A ring of 13 squares around 1/4 of a flux quantum

· A B C ·
· D ○ E F
G H I J ·
K L M · ·

A flux f = 1/4 threads the hole ○, and the lettered unit squares are field-free, with Neumann walls. Bound the lowest eigenvalue λ₁ of the continuum magnetic Laplacian.

Bounds, including those on the difference between two levels, are rounded outwards (lower ones down, upper ones up). Gaps and that difference come from the printed bounds.

For an upper bound, let ψ have constant modulus, and let its phase change only across the strips from the hole to the outside: B and D of length 1; EF and IM of length 2. They add like resistors, to Σ1/length = 3, so λ₁ ≤ (π/2)²/(13×3) ≤ 0.0633.

From below, split ψ into its means on the squares and a remainder, which costs at least π². That gives 1/λ₁ ≤ 1/a + 1/π², where a is the lowest level of the squares' graph Laplacian, with the phase π/2 on HI and LM. Less 0.0237, that matrix has these Gaussian pivots:

square | neighbours | diagonal | pivot
A | B D | 1.9763 | 1.976
B | A C | 1.9763 | 1.470
C | B E | 1.9763 | 1.296
D | A H | 1.9763 | 1.205
E | C F J | 2.9763 | 2.146
F | E | 0.9763 | 0.510
G | H K | 1.9763 | 1.976
H | D G I L | 3.9763 | 2.597
I | H J M | 2.9763 | 2.591
J | E I | 1.9763 | 0.682
K | G L | 1.9763 | 1.346
L | H K M | 2.9763 | 1.338
M | I L | 1.9763 | 9.0×10⁻⁵

All 13 are positive, so a > 0.0237 and λ₁ ≥ 0.0236. On Crouzeix–Raviart triangles of diameter h:

h | edges | Liu's bound | linear Ritz | gap/Ritz | time
1 | 89 | 0.0271 | 0.0373 | 27% | 20 ms
1/2 | 334 | 0.0295 | 0.0337 | 12% | 30 ms
1/4 | 1292 | 0.0306 | 0.0323 | 5.3% | 60 ms
1/8 | 5080 | 0.03113 | 0.03179 | 2.1% | 0.2 s

Given Liu's bound on a higher level, Lehmann–Goerisch with quartic elements encloses two.

f | graph bound | given | λ₁ | λ₂ | strips' bound
1/10 | 0.00389 | λ₃ ≥ 0.656 | 0.005192 to 0.005193 | 0.3292 to 0.3294 | π²/975 ≤ 0.0102
1/5 | 0.0152 | λ₃ ≥ 0.679 | 0.02042 to 0.02043 | 0.2930 to 0.2931 | 4π²/975 ≤ 0.0405
1/4 | 0.0236 | λ₃ ≥ 0.691 | 0.03145 to 0.03146 | 0.2705 to 0.2706 | π²/156 ≤ 0.0633
3/10 | 0.0332 | λ₃ ≥ 0.703 | 0.04437 to 0.04438 | 0.2469 to 0.2470 | 3π²/325 ≤ 0.0912
2/5 | 0.0549 | λ₃ ≥ 0.72 | 0.07303 to 0.07304 | 0.2024 to 0.2025 | 16π²/975 ≤ 0.162
9/20 | 0.0641 | λ₃ ≥ 0.725 | 0.08513 to 0.08514 | 0.1861 to 0.1862 | 27π²/1300 ≤ 0.205
1/2 | 0.0682 | λ₃ ≥ 0.726 | 0.09026 to 0.09027 | 0.1795 to 0.1796 | π²/39 ≤ 0.254

At f = 1/2 they avoid crossing by 0.0892 to 0.0894, and the lower quartic state has these probabilities, in percent and uncertified:

   ·  2.1  0.3  0.8    ·
   ·  6.1    ○  3.5  3.9
13.6 11.4 10.0  7.2    ·
14.9 13.7 12.5    ·    ·